Bounds on the addition energy of a 12-site piece of the triangular lattice in the Hubbard model

The sites, with one orbital each, lie on a triangular grid:

     1   2
   3       4   5   6
 7   8   9      10
          11  12

The 15 nearest-neighbour bonds are 1–2, 4–5–6, 7–8–9, 11–12, 1–3, 2–4, 3–7, 3–8, 4–9, 5–10, 6–10, 9–11 and 10–12. The Hamiltonian is H = −t Σ hᵢⱼ + U Σ nᵢ↑nᵢ↓, where hᵢⱼ = Σσ (c†ᵢσ cⱼσ + h.c.) hops along a bond. Here t = 1 and U = 4, so energies are in units of t.

E(N) is the lowest energy of this finite lattice model with N electrons and any spin. We bound Δ = E(12) + E(10) − 2E(11).

Bounds are rounded outwards (lower ones down, upper ones up). Differences and percentages come from the printed numbers.

The one-electron levels are −2.6031, −2.2661, −1.4142 (twice), −0.8700, 0.2838, 0.6734, 0.7845, 1.4142 (twice), 1.6886 and 2.3089, so 11 free electrons leave an open shell, with one in the orbital at 0.2838. Site by site, the frontier orbital is (0.39, −0.21, 0.10, −0.33, −0.02, 0.43, −0.43, 0.02, 0.33, −0.10, 0.21, −0.39) at 0.2838.

energy | N = 10 | N = 11 | N = 12 | second difference
free electrons | −17.1352 | −16.8514 | −16.5676 | 0.0000
least interaction energy | 0 | 0 | 0 | 0
best determinant found (upper bounds) | −9.250 | −7.696 | −6.137 | 0.005
Lanczos vector (upper bounds) | −11.129 | −9.485 | −7.585 | 0.256

The Lanczos vectors have spins 0, 1/2 and 0. To prove Δ > 0, lower bounds on E(10) and E(12) must add up to more than 2×(−9.485) = −18.970. For each N we minimize ⟨H⟩ over moments for which ⟨A†B⟩ is a positive semidefinite matrix and ⟨A†(Σnᵢ − N)⟩ = 0, averaging over the symmetry (1↔12, 2↔11, 3↔10, 4↔9, 5↔8, 6↔7), and verify the dual solution in interval arithmetic. For N = 11 every multiplet has a member with total Sᶻ = ½, so that is fixed too. Rung 0 draws A and B from 1, cᵢσ, nᵢ, nᵢ↑nᵢ↓, cᵢ↑cᵢ↓ and the spins Sᵢ, and each later rung adds a family, all together with adjoints, spin-rotated images and i ↔ j.

rung | added | most moments | seconds | E(10) ≥ | E(11) ≥ | E(12) ≥ | Δ ≥ | Δ ≤
0 | – | 468 | 0.3 | −17.136 | −16.803 | −16.188 | −14.354 | 14.892
1 | nᵢ↓cᵢ↑ on the 12 sites | 672 | 0.5 | −12.101 | −10.853 | −9.387 | −2.518 | 2.992
2 | Sᶻᵢcⱼ↑ + S⁻ᵢcⱼ↓ on the 15 bonds | 1706 | 3.5 | −11.537 | −10.114 | −8.329 | −0.896 | 1.514
3 | Sᶻᵢcₖ↑ + S⁻ᵢcₖ↓ on the 18 pairs i, k two bonds apart | 4035 | 26 | −11.415 | −9.935 | −8.126 | −0.571 | 1.156

No rung decides the sign of Δ, which the trial states put at 0.256. The last brackets on the three energies are 0.286, 0.450 and 0.541 wide, which makes that on Δ 1.727 wide, or 675% of the trial states' |Δ|.

Rung 2 gives these bounds when it is told less about the sector.

rung 2 with | E(10) ≥ | E(11) ≥ | E(12) ≥ | Δ ≥ | Δ ≤
no condition on Sᶻ | −11.537 | −10.169 | −8.329 | −0.896 | 1.624
only ⟨Σnᵢ⟩ = N | −11.537 | −10.169 | −8.329 | −0.896 | 1.624

These are some of the last rung's uncertified moments, with the symmetry-averaged trial states' in brackets.

moment | N = 10 | N = 11 | N = 12
⟨n₁⟩ | 0.914 (0.926) | 0.966 (0.978) | 1.024 (1.038)
⟨n₂⟩ | 0.900 (0.908) | 0.946 (0.946) | 1.011 (1.014)
⟨n₃⟩ | 0.776 (0.769) | 0.874 (0.857) | 0.988 (1.011)
⟨n₄⟩ | 0.893 (0.900) | 0.956 (0.974) | 1.017 (1.013)
⟨n₅⟩ | 0.773 (0.767) | 0.868 (0.858) | 0.976 (0.956)
⟨n₆⟩ | 0.744 (0.730) | 0.890 (0.886) | 0.984 (0.968)
Σ⟨nᵢ↑nᵢ↓⟩ | 0.860 (0.952) | 1.041 (1.173) | 1.304 (1.367)

Around other electron numbers, rung 2 gives:

N | E(N) ≥ | E(N) ≤ | Δ ≥ | trial Δ | Δ ≤
7 | −11.902 | −11.450 | – | – | –
8 | −12.240 | −11.837 | −0.311 | 0.547 | 1.353
9 | −12.083 | −11.677 | −0.423 | 0.388 | 1.200
10 | −11.537 | −11.129 | 0.061 | 1.096 | 1.912
11 | −10.114 | −9.485 | −0.896 | 0.256 | 1.514
12 | −8.329 | −7.585 | −0.589 | 0.906 | 2.394
13 | −5.645 | −4.779 | −1.233 | 0.326 | 2.058
14 | −2.462 | −1.647 | −1.176 | 0.313 | 1.943
15 | 1.175 | 1.798 | – | – | –